Relaxation rate of a birth–death process with cooperatively repressed production

A count n = 0, 1, 2, … rises by one at rate b(n) = 0.5n(n − 1) + 50/(n² + 1) (pairwise autocatalysis + cooperatively repressed production) and falls by one at rate d(n) = 0.5n + 0.1n(n − 1)(n − 2) (decay + three-body loss). Bound the generator's gap Δ, with no cut-off on n.

Bounds are rounded outwards (lower ones down, upper ones up), and the constant B in Hardy's inequality is rounded up. Percentages come from the printed bounds.

For any observable f, the differences f(n+1) − f(n) decay under a tridiagonal matrix whose row n is −d(n), a(n) = b(n) + d(n+1), −b(n+1). Constants drop out, so its lowest level is Δ. A positive trial vector with successive ratios v(n) gives Chen's Barta-type bound Δ ≥ inf κ(n), κ = a(n) − d(n)/v(n−1) − b(n+1)v(n).
With v = 1, κ = (3n⁶ − 7n⁵ − 12n⁴ − 23n³ − 5n² + 984n + 510)/[10(n² + 1)(n² + 2n + 2)], and runs 25.5, 14.5, 4.1, 1.359, 1.118, 2.072, 285/74, …. Its least value is at n = 4, so Δ ≥ 1.11.

From π(n+1)/π(n) = b(n)/d(n+1), the equilibrium π runs 8.9×10⁻⁶, 0.00089, 0.022, 0.116, 0.211, 0.222, 0.176, 0.118, 0.069, 0.036, 0.017, 0.0075, 0.0030, …, with median 5. Hardy's inequality gives Δ ≥ 1/(4B), where B is the largest product of a tail's probability and the resistance Σ1/(πb) between it and the median. From the unrounded π, the largest on each side are 0.139 × 1.61 for n ≤ 3 and 0.252 × 0.725 for n ≥ 7. So Δ ≥ 1/(4 × 0.224) ≥ 1.11.

To force κ ≥ x, take p(n) = b(n+1)v(n) from the pivots p(n) = a(n) − x − b(n)d(n)/p(n−1). Long values of b, d and a are shown to five digits, but used unrounded:
n | b | d | a | p at x = 3.57, rounded down | at 3.58, up
0 | 50 | 0 | 50.5 | 46.93 | 46.92
1 | 25 | 0.5 | 26 | 22.16 | 22.16
2 | 11 | 1 | 13.1 | 9.033 | 9.024
3 | 8 | 2.1 | 12.4 | 6.97 | 6.959
4 | 152/17 | 4.4 | 593/34 | 8.226 | 8.208
5 | 155/13 | 8.5 | 350/13 | 11.03 | 11
6 | 605/37 | 15 | 3023/74 | 15.04 | 14.98
7 | 22 | 24.5 | 59.6 | 20.19 | 20.04
8 | 374/13 | 37.6 | 83.669 | 26.52 | 26.12
9 | 1501/41 | 54.9 | 4658/41 | 34.25 | 33.09
10 | 4595/101 | 77 | 150.00 | 44.14 | 40.55
11 | 3380/61 | 104.5 | 11798/61 | 58.65 | 47.04
12 | 1924/29 | 138 | 244.44 | 84.76 | 46.24
13 | 1331/17 | 178.1 | 25814/85 | – | −1.446
As p(12) ≥ b(13), continue with v = 1. Then κ(13 + j) − 3.57 ≥ (30j⁶ + 2270j⁵ + 71023j⁴ + 1174152j³ + 10792935j² + 52145886j + 103049770)/[100(j² + 28j + 197)(j² + 26j + 170)] ≥ 0, so Δ ≥ 3.57. The pivot −1.446 shows that a finite block has a level at or below 3.58, so Δ ≤ 3.58.

The same two tests, with x optimized:
pivots kept | tail v | Δ ≥ | Δ ≤ | width over the best upper bound | seconds
3 | 1 | 1.11 | 12.3 | 313% | 0.2
5 | 1 | 1.38 | 6.23 | 136% | 0.2
8 | 1 | 2.94 | 4.02 | 30% | 0.2
10 | 1 | 3.481 | 3.68 | 5.6% | 0.2
13 | 1 | 3.5730 | 3.5820 | 0.25% | 0.2
15 | 1 | 3.57581 | 3.57666 | 0.024% | 0.2
18 | 1 | 3.57604 | 3.57606 | <0.001% | 0.2

So 3.57604 ≤ Δ ≤ 3.57606, a width of under 0.001% of the upper bound. Hardy reaches 31% of that bound, and v = 1 reaches 31%. The test function n has ⟨b⟩/Var n ≈ 16.0/3.53, about 1.27 times that bound (uncertified).